Weighted clusters for a Kitaev–Heisenberg-type model on the honeycomb lattice, J = 0.5

Spins 1/2 with Pauli matrices σ = (X, Y, Z) sit on the infinite honeycomb lattice. Its 2D cell has six sites (A1 to A6), and A4(0,−1) is A4 shifted by (0,−1) cells. Each cell's nine bonds are equivalent, with K = 1: x-bonds A1–A2, A3–A4, A5–A6; y-bonds A1–A4(0,−1), A2–A5(1,−1), A3–A6(1,0); z-bonds A1–A6, A2–A3, A4–A5.
H = Σ K σᵞᵢσᵞⱼ + J Σ σᵢ·σⱼ counts each bond once, with J = 0.5. Here γ is the bond's own axis. Bound the ground-state energy per site, e.

Bounds are rounded outwards (lower ones down, upper ones up). Unless stated otherwise, gaps and percentages come from the printed numbers.

Let k be the mean of ⟨σᵞσᵞ⟩ over the bonds and c that of ⟨σ·σ⟩ over the bonds. Then e = 1.5 k + 0.75 c. A symmetry that permutes the bonds' axes permutes X, Y and Z with them, by a rotation that includes time reversal if the permutation is odd. One bond is diagonal in Bell states, with levels −2.5, −0.5, 1.5, 1.5. Term by term, e ≥ −(3/2) × 2.5 = −3.7500.

Any state bounds e from above. These repeat a unit along the given cell vectors, perhaps with commuting or disjoint gates on top, so that interval arithmetic can evaluate them on the infinite lattice.
optimized unit | repeated by | e ≤
six unentangled spins | (1,0) (0,1) | −1.25 + 10⁻⁶
six spins with 9 commuting gates exp(−iθSᶻSᶻ), one a bond, in local axes | (1,0) (0,1) | −1.7382
one 12-site cluster | (1,0) (1,−2) | −1.7343
one 12-site cluster joined by three 4-site gates | (1,0) (1,−2) | −1.8010

For Anderson's cluster bound, spread one cell's total couplings, 9 for k and 4.5 for c, over the matching terms in a cluster, to make an operator W. Averaged over its symmetry copies, ⟨W⟩ = 6e in the ground state, so e ≥ λ/6 for its lowest eigenvalue λ. The weights can be tuned, and other terms added with weights that cancel over equivalent places, since neither changes that average. These are six of 30 clusters tried with tuned weights, each the best trade-off of bound and simplicity in its size range, except II, picked as a weaker contrast:
I, A1 with its three neighbours: A1, A2, A6, A4(0,−1)
II, a hexagon: A1, A2, A3, A4, A5, A6
III, A1 with two of its three neighbours and four further sites: A1, A6, A4(0,−1), A5, A3(0,−1), A3(−1,0), A5(0,−1)
IV, a hexagon with three of its six neighbours: A1, A2, A3, A4, A5, A6, A2(−1,1), A4(0,−1), A6(1,0)
V, A1 with its three neighbours and six further sites: A1, A2, A6, A4(0,−1), A3, A5, A3(−1,0), A3(0,−1), A5(0,−1), A5(1,−1)
VI, A1 with its three neighbours and eight further sites: A1, A2, A6, A4(0,−1), A5, A3(0,−1), A3(−1,0), A5(0,−1), A3, A5(1,−1), A4, A6(1,−1)

The table has certified lower bounds on e, with the number of free weights in brackets. The gap is from a row's best bound to the best trial state's energy, relative to that energy's magnitude, 1.8010.
cluster | sites | bonds | equal weights | tuned weights | added pair terms | added four-site terms | gap | seconds
I | 4 | 3 | −2.1008 | none free | none free | none free | 17% | <0.1
II | 6 | 6 | −2.3681 | none free | −2.3357 (1) | none free | 30% | 0.2
III | 7 | 6 | −2.0639 | −2.0438 (4) | −1.9555 (23) | −1.9485 (98) | 8.2% | 1
IV | 9 | 9 | −2.0235 | −2.0089 (2) | −1.9344 (10) | −1.9309 (45) | 7.2% | 2
V | 10 | 9 | −2.0370 | −1.9571 (2) | −1.9136 (14) | not run | 6.3% | 0.7
VI | 12 | 13 | −2.0772 | −1.9512 (12) | −1.9110 (94)* | not run | 6.1% | 46
A * marks a search that stopped early. On VI, tuned weights close 46% of the gap from −2.0772 and added pair terms 15%. The 4 sites of I beat the 6 of II by 0.2349.

Number the sites of VI from 1 to 12. Each row's terms share its weight evenly.
for | terms | equal weight | mean in a ground state of that W | tuned weight
k | 1–2 | 9/13 | −0.558 | 1.61
k | 1–3, 1–4 | 18/13 | −0.429 | 3.16
k | 2–9, 2–10 | 18/13 | −0.512 | 1.37
k | 3–5, 4–6 | 18/13 | −0.510 | 1.26
k | 3–7, 4–8 | 18/13 | −0.673 | 1.23
k | 5–11, 6–12 | 18/13 | −0.656 | 0.19
k | 9–11, 10–12 | 18/13 | −0.653 | 0.18
c | 1–2 | 9/26 | −1.457 | 0.88
c | 1–3, 1–4 | 9/13 | −1.256 | 1.71
c | 2–9, 2–10 | 9/13 | −1.514 | 0.64
c | 3–5, 4–6 | 9/13 | −1.302 | 0.61
c | 3–7, 4–8 | 9/13 | −2.059 | 0.57
c | 5–11, 6–12 | 9/13 | −1.930 | 0.04
c | 9–11, 10–12 | 9/13 | −1.789 | 0.05
Equal weights let c be −2.059 on 3–7 but −1.256 on the equivalent 1–3. Tuning gives these two terms the weights 0.29 and 0.86, and both means become −1.532 in a mixture of the tuned W's lowest states. With these rounded weights, interval Cholesky factorization proves W ≥ −11.7072, so e ≥ −1.9512.

That optimum still tells apart operators that the lattice makes equivalent. Added terms equalize the sets (a), (b) and (c) in turn, each the best of up to four tried, using 37 of the 82 further free weights.
set | added terms | mean just before its turn | weight
(a) | X₂X₇, X₂X₈ | −0.228 | 0.29
(a) | Y₂Y₇, Z₂Z₈ | −0.271 | −0.32
(a) | X₄X₅, X₃X₆ | −0.262 | −0.2
(a) | Y₄Y₅, Z₃Z₆ | −0.213 | 0.41
(a) | Y₃Y₁₀, Z₄Z₉ | −0.268 | −0.21
(a) | Y₄Y₉, Z₃Z₁₀ | −0.214 | 0.24
(a) | Y₇Y₁₁, Z₈Z₁₂ | −0.330 | −0.04
(a) | Y₈Y₁₂, Z₇Z₁₁ | −0.387 | −0.05
(a) | X₉X₁₂, X₁₀X₁₁ | −0.378 | −0.06
(a) | Y₁₀Y₁₁, Z₉Z₁₂ | −0.302 | −0.06
(b) | X₁X₅, X₁X₆ | 0.265 | −0.07
(b) | Y₁Y₆, Z₁Z₅ | 0.263 | −0.17
(b) | Y₁Y₇, Z₁Z₈ | 0.266 | −0.24
(b) | Y₁Y₈, Z₁Z₇ | 0.239 | −0.28
(b) | X₁X₉, X₁X₁₀ | 0.255 | −0.14
(b) | Y₁Y₁₀, Z₁Z₉ | 0.262 | −0.09
(b) | X₂X₃, X₂X₄ | 0.271 | −0.21
(b) | Y₂Y₄, Z₂Z₃ | 0.274 | −0.34
(b) | X₂X₁₁, X₂X₁₂ | 0.260 | −0.12
(b) | Y₂Y₁₂, Z₂Z₁₁ | 0.290 | −0.09
(b) | Y₃Y₄, Z₃Z₄ | 0.275 | −0.08
(b) | X₄X₁₂, X₃X₁₁ | 0.291 | −0.08
(b) | Y₄Y₁₂, Z₃Z₁₁ | 0.270 | −0.1
(b) | X₆X₈, X₅X₇ | 0.389 | 0.7
(b) | Y₅Y₇, Z₆Z₈ | 0.359 | 0.64
(b) | X₆X₁₀, X₅X₉ | 0.303 | −0.01
(b) | Y₆Y₁₀, Z₅Z₉ | 0.318 | 0.01
(b) | Y₇Y₈, Z₇Z₈ | 0.259 | 0
(b) | Y₉Y₁₀, Z₉Z₁₀ | 0.358 | 0.67
(c) | Y₁Y₅, Z₁Z₆ | 0.208 | 0.11
(c) | X₁X₇, X₁X₈ | 0.205 | −0.06
(c) | Y₁Y₉, Z₁Z₁₀ | 0.206 | −0.08
(c) | Y₂Y₃, Z₂Z₄ | 0.203 | −0.36
(c) | Y₂Y₁₁, Z₂Z₁₂ | 0.182 | −0.16
(c) | X₃X₄ | 0.209 | −0.08
(c) | Y₃Y₁₁, Z₄Z₁₂ | 0.187 | −0.13
(c) | Y₆Y₈, Z₅Z₇ | 0.331 | 0.59
(c) | Y₅Y₉, Z₆Z₁₀ | 0.278 | −0.07
(c) | X₇X₈ | 0.247 | −0.02
(c) | X₉X₁₀ | 0.301 | 0.26
The 14 earlier weights are now 1.53, 2.6, 1.67, 1.62, 1.46, 0.07, 0.05, 0.8, 1.71, 0.68, 0.66, 0.71, −0.03, −0.03. With this rounding, W ≥ −11.5200, so e ≥ −1.9200, a gain of 0.0312. With unrounded weights, the three steps bring 23%, 48% and 29% of the gain. The table's −1.9110 comes from a separate certificate, with all 94 free weights tuned to seven decimals.

The best lower bound is the table's entry for VI with added pair terms, whose certificate isn't printed. So −1.9110 ≤ e ≤ −1.8010, which is 0.5510 to 0.6610 below the unentangled state's −1.25. Diagonalizing 12 sites with periods (1,0) (1,−2) gives an uncertified −1.9584, which the lower bound rules out for the infinite lattice.
uncertified mean | optimum of cluster VI | best trial state | difference × coefficient in e
k | −0.5191 | −0.4891 | 0.0450
c | −1.5092 | −1.4232 | 0.0645
The last column adds up to 0.1095, which differs from cluster VI's gap of 0.1100 as its optimum's means are only approximate.

Retuning cluster V, without added terms, at other values of J gives these bounds, beside its uncertified means:
J | e ≥ | k | c
−0.1 | −0.8800 | −0.55 | 0.42
0.1 | −1.0436 | −0.55 | −1.50
0.3 | −1.4981 | −0.54 | −1.52
0.7 | −2.4183 | −0.53 | −1.54
0.9 | −2.8805 | −0.53 | −1.54
1.3 | −3.8067 | −0.53 | −1.54
Used as a trial state at another J, the original ground state has energy e + (1.5 c)(J − 0.5), which can't be below that row's bound. Since e ≤ −1.8010, J = 1.3 gives c ≥ (−3.8067 + 1.8010)/1.2 ≥ −1.672 and J = 0.1 gives c ≤ (−1.0436 + 1.8010)/(−0.6) ≤ −1.262.